First stop band of a dielectric stack of four layers

An infinite stack of period 1 has thicknesses d = 0.2, 0.4, 0.3 and 0.1 and permittivities ε = 5, 12, 2.25 and 16. Let ν be the period over the vacuum wavelength, and λ = (2πν)². At normal incidence −(p u′)′ = λ w u, with p = 1 and w = ε. Bound the edges ν₁ and ν₂ of the first gap.

Bounds are rounded outwards (lower ones down, upper ones up). Percentages come from the printed numbers, and those after “at least” are rounded down.

The edges are the two lowest antiperiodic eigenvalues λⱼ = 1/xⱼ, and by Hadamard's theorem the period's transfer matrix has (2 + tr T)/4 = Π(1 − λxⱼ). A layer with r = d/p, m = wd and φ² = λrm multiplies (u, pu′) by [[cos φ, r sin φ/φ], [−λm sin φ/φ, cos φ]]. The running product T is a power series with exact rational coefficients, shown here cut short and rounded:

through layer | r | m | T₁₁ | T₁₂ | T₂₁ | T₂₂
1 | 0.2 | 1 | 1 − 0.1λ + 0.0016667λ² | 0.2 − 0.0066667λ | −λ + 0.033333λ² | 1 − 0.1λ + 0.0016667λ²
2 | 0.4 | 4.8 | 1 − 1.46λ + 0.3926λ² | 0.6 − 0.36667λ | −5.8λ + 3.0093λ² | 1 − 2.02λ + 0.59047λ²
3 | 0.3 | 0.675 | 1 − 3.3013λ + 1.5037λ² | 0.9 − 1.0435λ | −6.475λ + 4.6049λ² | 1 − 2.5263λ + 1.0579λ²
4 | 0.1 | 1.6 | 1 − 4.0288λ + 2.2466λ² | 1 − 1.3708λ | −8.075λ + 10.448λ² | 1 − 4.0463λ + 2.9691λ²

The full, unrounded product has
(2 + tr T)/4 ≈ 1 − 2.01875 λ + 1.303920 λ² − 0.3259127 λ³ + 0.04271320 λ⁴ − 0.003446949 λ⁵ + …

The xⱼ are the Green's operator's eigenvalues, all positive, and Newton's identities give its traces sₙ = Σ xⱼⁿ:
s₁ = Σr Σm/4 = 1×8.075/4 = 2.01875
s₂ ≈ 2.01875 s₁ − 1.303920 × 2 ≈ 1.467512
s₃ ≈ 2.01875 s₂ − 1.303920 s₁ + 0.3259127 × 3 ≈ 1.307989
s₄ ≈ 2.01875 s₃ − 1.303920 s₂ + 0.3259127 s₁ − 0.04271320 × 4 ≈ 1.214068
s₅ ≈ 2.01875 s₄ − 1.303920 s₃ + 0.3259127 s₂ − 0.04271320 s₁ + 0.003446949 × 5 ≈ 1.154675

Since x₁ ≤ s₁, ν₁ ≥ 0.112 (Lyapunov, Krein). The ratio sₙ/sₙ₋₁ bounds x₁ from below, being a weighted mean of the xⱼ. Likewise the roots of (s₃ − xs₂)(s₅ − xs₄) = (s₄ − xs₃)² are Ritz values, and bound x₁ and x₂ from below. From these s₂ to s₅, x² − 1.50389x + 0.513117 ≈ 0, so x₁ ≥ 0.98064 and x₂ ≥ 0.523. Each leaves less of s₅ for the other: x₁⁵ + x₂⁵ ≤ s₅, with x₂ ≤ x₁, gives x₁ ≤ 1.02211 and x₂ ≤ 0.757. The exact traces confirm all four. Without rounding, in terms of ν = 1/(2π√x), and ending at other traces, against a true gap of about 0.036931 (uncertified, from the roots of 2 + tr T):

last trace | ν₁ | ν₂ | share of the gap proved
1 | ≥ 0.112 | ≥ 0.158 | none
2 | [0.144, 0.187] | ≥ 0.171 | none
3 | [0.152, 0.169] | ≥ 0.173 | 10.8%
4 | [0.1553, 0.1646] | [0.176, 0.404] | 30.9%
5 | [0.1574, 0.1608] | [0.182, 0.221] | 57.4%
6 | [0.15852, 0.15901] | [0.1919, 0.1990] | 89.1%
7 | [0.158698, 0.158750] | [0.1949, 0.1962] | 97.9%
8 | [0.1587173, 0.1587227] | [0.19554, 0.19573] | 99.7%
9 | [0.1587192, 0.1587199] | [0.195632, 0.195663] | 99.9%

Nine traces take 24 ms and forbid 0.1587199 < ν < 0.195632, a band 21% as wide as its central frequency. By their upper bounds, the two edges supply at least 49% and 32% of s₁, and 77% and 22% of s₃. The travel time is Σ√(rm) ≈ 0.447 + 1.39 + 0.450 + 0.400, so Bragg's condition gives ν ≈ 0.186, inside the gap.